The Neumann gap of an undecomino

· A B · ·
· C D E F
G H I J ·
· K · · ·

With ∂ψ/∂n = 0 on the boundary of these 11 unit squares, the continuum −∇² has λ₁ = 0. Bound λ₂. Refine the bounds with high-order elements.

Bounds are rounded outwards (lower ones down, upper ones up). Widths come from the printed bounds.

Let m be the mean of ψ on a square. Over adjacent pairs, Σ(m − m′)² ≤ ∫|∇ψ|², and the variance within the squares is at most ∫|∇ψ|²/π². Adding the variances between and within them gives 1/λ₂ ≤ 1/a + 1/π², where a is the gap of the squares' graph Laplacian.

Dropping AC, HI and IJ leaves a tree. Join every pair of squares by its path. By Cauchy–Schwarz, 11/a is at most the largest total length of the paths through one link.

link | smaller side | sizes | each side's summed distances to it | total length
CD | CGHK | 4, 7 | 5, 9 | 4×7 + 7×5 + 4×9 = 99
CH | GHK | 3, 8 | 2, 16 | 3×8 + 8×2 + 3×16 = 88
DE | EFJ | 3, 8 | 2, 13 | 3×8 + 8×2 + 3×13 = 79
BD | AB | 2, 9 | 1, 15 | 2×9 + 9×1 + 2×15 = 57
GH | G | 1, 10 | 0, 25 | 10 + 25 = 35
HK | K | 1, 10 | 0, 25 | 10 + 25 = 35
AB | A | 1, 10 | 0, 24 | 10 + 24 = 34
EF | F | 1, 10 | 0, 22 | 10 + 22 = 32
EJ | J | 1, 10 | 0, 22 | 10 + 22 = 32
DI | I | 1, 10 | 0, 17 | 10 + 17 = 27

So a ≥ 1/9 and λ₂ ≥ 0.109. The full Laplacian has the diagonal (2, 2, 3, 4, 3, 1, 1, 4, 3, 2, 1). With 0.404 taken off it, the pivots are 1.60, 0.969, 1.56, 0.832, 1.39, −0.121, 0.596, 5.59, 4.77, 1.44, 0.0036. Only F's is negative, so a > 0.404 and λ₂ ≥ 0.388. From above, try a bilinear ψ with these corner values:

  ·  −1   1   2   ·   ·
  ·  −3   0   6  18  22
−18 −11  −3   7  15  22
−17 −15  −9   6  11   ·
  · −16 −17   ·   ·   ·

Summed from A to K, ∫|∇ψ|² = (52 + 112 + 388 + 406 + 622 + 204 + 160 + 448 + 1036 + 300 + 208)/6 = 656, ∫ψ² = (46 + 232 + 838 + 424 + 5068 + 13440 + 8446 + 3472 + 514 + 3570 + 7402)/36 = 1207 and ∫ψ = 3/2. Without its mean, ψ gives λ₂ ≤ 0.544. On triangles of diameter h, Crouzeix–Raviart elements with Liu's correction, and conforming linear ones, give these lower and upper bounds:

h | edges | lower | upper | width/upper | time
1 | 75 | 0.430 | 0.547 | 21% | 10 ms
1/2 | 282 | 0.463 | 0.507 | 8.7% | 20 ms
1/4 | 1092 | 0.476 | 0.493 | 3.4% | 40 ms
1/8 | 4296 | 0.4814 | 0.4878 | 1.3% | 0.2 s (also bounding λ₃ to λ₆)

The finest mesh also proves λ₃ ≥ ρ = 0.736. For a normalized trial state u of energy Λ < ρ and a field σ with div σ = −Λu and σ·n = 0 on the walls, let η² = ∫|σ − ∇u|². Lehmann–Goerisch gives 1/λ₂ ≤ 1/Λ + ρη²/(Λ²(ρ − Λ)).

degree | triangles | η² | lower | upper Λ | width/upper | time
2 | 44 | 0.0115 | 0.460 | 0.493 | 6.7% | 20 ms
3 | 164, graded | 0.000154 | 0.48420 | 0.48466 | 0.095% | 40 ms
4 | 284, graded | 4.4×10⁻⁶ | 0.484535 | 0.4845485 | 0.0028% | 80 ms